Consistent marginals for the spin-1 Heisenberg comb

Each cell n ∈ ℤ has spins aₙ and bₙ of length 1 (ħ = 1), and

H = Σₙ [aₙ·aₙ₊₁ + aₙ·bₙ].

Bound the ground-state energy per cell, e, by requiring a cluster's density matrix to look translation invariant.

Gaps and percentages come from the printed, rounded numbers, unless stated otherwise.

On the consecutive sites b₁, a₂, b₂, a₃, b₃, a₄ (written b₁…a₄), sharing each term equally among its copies gives

K = (1/2) (a₂·a₃ + a₃·a₄ + a₂·b₂ + a₃·b₃),

whose translates add up to H. The lowest sectors of K begin at −2.801 for total spin 0 (15 multiplets), −2.801 for 1 (36) and −2.801 for 2 (40). So e ≥ −2.801 (bounds are verified and rounded outwards). Averaged over translations, the true state has the same reduced density matrix (marginal) on b₁…a₃ and b₂…a₄, and minimizing ⟨K⟩ under that condition raises the bound to −2.688. To see what matters, each row below requires one more operator to have the same mean on all its copies in the cluster. Each was picked for its gain and simplicity, from up to 13 tried at that step.

operator | copies' means in the previous optimal density matrix | e ≥ | part of the full gain so far | lost if only this row is dropped (from unrounded values)
bₙ·aₙ₊₁ | −0.27, 0.86, 1.00 | −2.719 | 73% | 4%
aₙ·bₙ | −1.64, −1.36 | −2.693 | 96% | 24%
bₙ·aₙ₊₂ | −0.74, −0.92 | −2.690 | 98% | 3%

The multipliers of these conditions add terms that cancel between translates. Rounded, they give the certificate

K′ = 0.5 a₂·a₃ + 0.5 a₃·a₄ + 0.1 a₂·b₂ + 0.9 a₃·b₃ − 0.1 b₂·a₃ + 0.1 b₃·a₄ + 0.1 b₁·a₃ − 0.1 b₂·a₄.

The lowest sectors of K′ begin at −2.599 for total spin 1, −2.690 for 2 and −2.640 for 3. So e ≥ −2.690. The full −2.688 uses all the conditions, in a separate certificate.

Matrix-product states of bond dimension χ give e ≤ −2.492 (χ = 2), −2.587 (χ = 4), −2.604 (χ = 8), −2.614 (χ = 16) and −2.615 (χ = 32). The best product state found has −2.000, so the correlation energy is about 0.615. The table's three lower bounds impose no condition, equal means for the terms of H, and equal marginals. The gap from the third to −2.615 is given relative to the correlation energy.

best cluster tried of each length | states | no condition | terms of H | marginals | gap | time
a₁b₁a₂ | 27 | −3 | −3 | −3 | 63% | 0.3 s
a₁…b₂ | 81 | −3 | −3 | −3 | 63% | 0.07 s
a₁…a₃ | 243 | −2.801 | −2.731 | −2.730 | 19% | 0.1 s
b₁…a₄ | 729 | −2.801 | −2.731 | −2.688 | 12% | 0.1 s
a₁…a₄ | 2187 | −2.745 | −2.690 | −2.670 | 8.9% | 0.5 s
a₁…b₄ | 6561 | −2.746 | −2.689 | −2.670 | 8.9% | 6 s

Hence −2.670 ≤ e ≤ −2.615. The lower bound comes from the marginals on a₁…b₄, by a separate certificate that is not printed. On a₁…b₄, operators outside H close 26% of the gap left at −2.689.

uncertified mean | optimum on 6 spins | on 8 | trial state
aₙ·aₙ₊₁ | −1.118 | −1.109 | −1.040
aₙ·bₙ | −1.569 | −1.561 | −1.575
bₙ·aₙ₊₁ | 0.887 | 0.903 | 0.848
bₙ·aₙ₊₂ | −0.801 | −0.837 | −0.645

The optimum has entropy 2.37 bits on b₁…a₄ but 2.88 on b₁…a₃, a drop that no translation-invariant state can have. On a₁…b₄ the drop is 1.7 bits.